Effective mass along ∇y from the ground state's density, in a rectangular lattice with plane group p2mg

In the infinite continuum, H = −∇² + (∇²√ρ)/√ρ has ground state √ρ, where

ρ = 1 − 0.4 C₁ − 0.8 C₂
C₁ = sin x sin y
C₂ = cos 2x cos y

The coordinates are the phases of the reciprocal basis vectors, in which ∇² = ∂x² + 2∂y². For small k along ∇y the lowest band is φ|k|². Bound φ = m/m*, which is also a mean-field condensate's superfluid fraction at this density.

Bounds are rounded outwards (lower ones down, upper ones up). Percentages come from the printed numbers.

For periodic u, the state √ρ exp(iκ(y + u)) has energy κ²J, where J = ⟨ρ|∇(y + u)|²⟩ is a mean over the cell. The best u is exact to order κ², so φ = min J/2. Subdividing the cell proves 0.1 ≤ ρ ≤ 1.9, so φ ≥ 0.1. By Cauchy–Schwarz, any conserved current also gives a lower bound. A uniform one gives φ ≥ 1/⟨1/ρ⟩ ≥ 0.72, and straight streamlines (Leggett) the mean of each line's harmonic mean, φ ≥ 0.75. At fixed y, ρ averages to 1, so no u(y) improves on φ ≤ 1.

Any u has a residual r = ∇·ρ∇(y + u), and correcting it would lower J by exactly ⟨r (−∇·ρ∇)⁻¹ r⟩. Replacing ρ there by its extremes puts the minimum between J − R/0.1 and J − R/1.9, where R = ⟨r (−∇²)⁻¹ r⟩. These nine waves are needed, with −∇²f = tf:

wave | t | mean square
f₁ = sin x cos y | 3 | 1/4
f₂ = cos 2x sin y | 6 | 1/4
f₃ = sin x | 1 | 1/2
f₄ = sin 2y | 8 | 1/2
f₅ = sin 3x | 9 | 1/2
f₆ = sin x cos 2y | 9 | 1/4
f₇ = cos 2x sin 2y | 12 | 1/4
f₈ = sin 3x cos 2y | 17 | 1/4
f₉ = cos 4x sin 2y | 24 | 1/4

∇y·∇C₁ = 2 f₁ and ∇y·∇C₂ = −2 f₂. So u = 0 has r = −0.8 f₁ + 1.6 f₂ and R = 0.8²×(1/4)/3 + 1.6²×(1/4)/6 ≈ 0.1600, giving 0.200 ≤ φ ≤ 0.958, which gains nothing from below. Next vary u in f₁ and f₂.

−∇·(C₁∇f₁) = f₄ − (3/2) f₇
−∇·(C₂∇f₁) = (1/4) f₃ + (3/4) f₅ − (3/4) f₆ + (7/4) f₈
−∇·(C₁∇f₂) = −(1/2) f₃ + (3/2) f₅ + (3/2) f₆ − (5/2) f₈
−∇·(C₂∇f₂) = f₄ + 3 f₉

With coefficients c₁ and c₂, J = 2 + 0.4 c₁ − 0.8 c₂ + 0.75 c₁² + 1.5 c₂². Near its minimum, u = −0.27 f₁ + 0.27 f₂ has J ≈ 1.8400 and
r = 0.01 f₁ − 0.02 f₂ − 0.108 f₃ + 0.108 f₄ + 0.324 f₆ + 0.162 f₇ − 0.648 f₈ + 0.648 f₉.
Then R ≈ 0.0206 (its largest parts being 30% from f₈, 28% from f₃ and 21% from f₉), so 0.817 ≤ φ ≤ 0.915. The best u has the symmetry of ∇y·∇ρ, and all such waves up to a cutoff give:

symmetrized waves in u | J/2 ≤ | φ ≥ | φ ≤ | width/(1 − φ) | time
4 with t ≤ 6 | 0.918 | 0.837 | 0.913 | 81% | 0.7 ms
9 with t ≤ 12 | 0.915 | 0.853 | 0.912 | 63% | 11 ms
21 with t ≤ 33 | 0.9076 | 0.8995 | 0.9072 | 8.2% | 0.7 ms
49 with t ≤ 81 | 0.90633 | 0.90590 | 0.90631 | 0.44% | 3 ms
109 with t ≤ 187 | 0.906253 | 0.906232 | 0.906252 | 0.021% | 2 ms
241 with t ≤ 418 | 0.90624855 | 0.90624830 | 0.90624854 | 0.00026% | 12 ms

So 1.10345005 ≤ m*/m ≤ 1.10345035. Second order in ρ − 1 gives 1 − 0.1600/2, which is provably too high, by about 15% of 1 − φ. Along ∇x, φ lies in [0.8606, 0.8607], so that direction is heavier.

Changing the modulation gives:

ρ | second order | certified φ
1 − 0.2 C₁ − 0.4 C₂ | 0.9800 | [0.9793, 0.9794]
1 − 0.8 C₂ | 0.9467 | [0.9420, 0.9421]
1 − 0.4 C₁ | 0.9733 | [0.9726, 0.9727]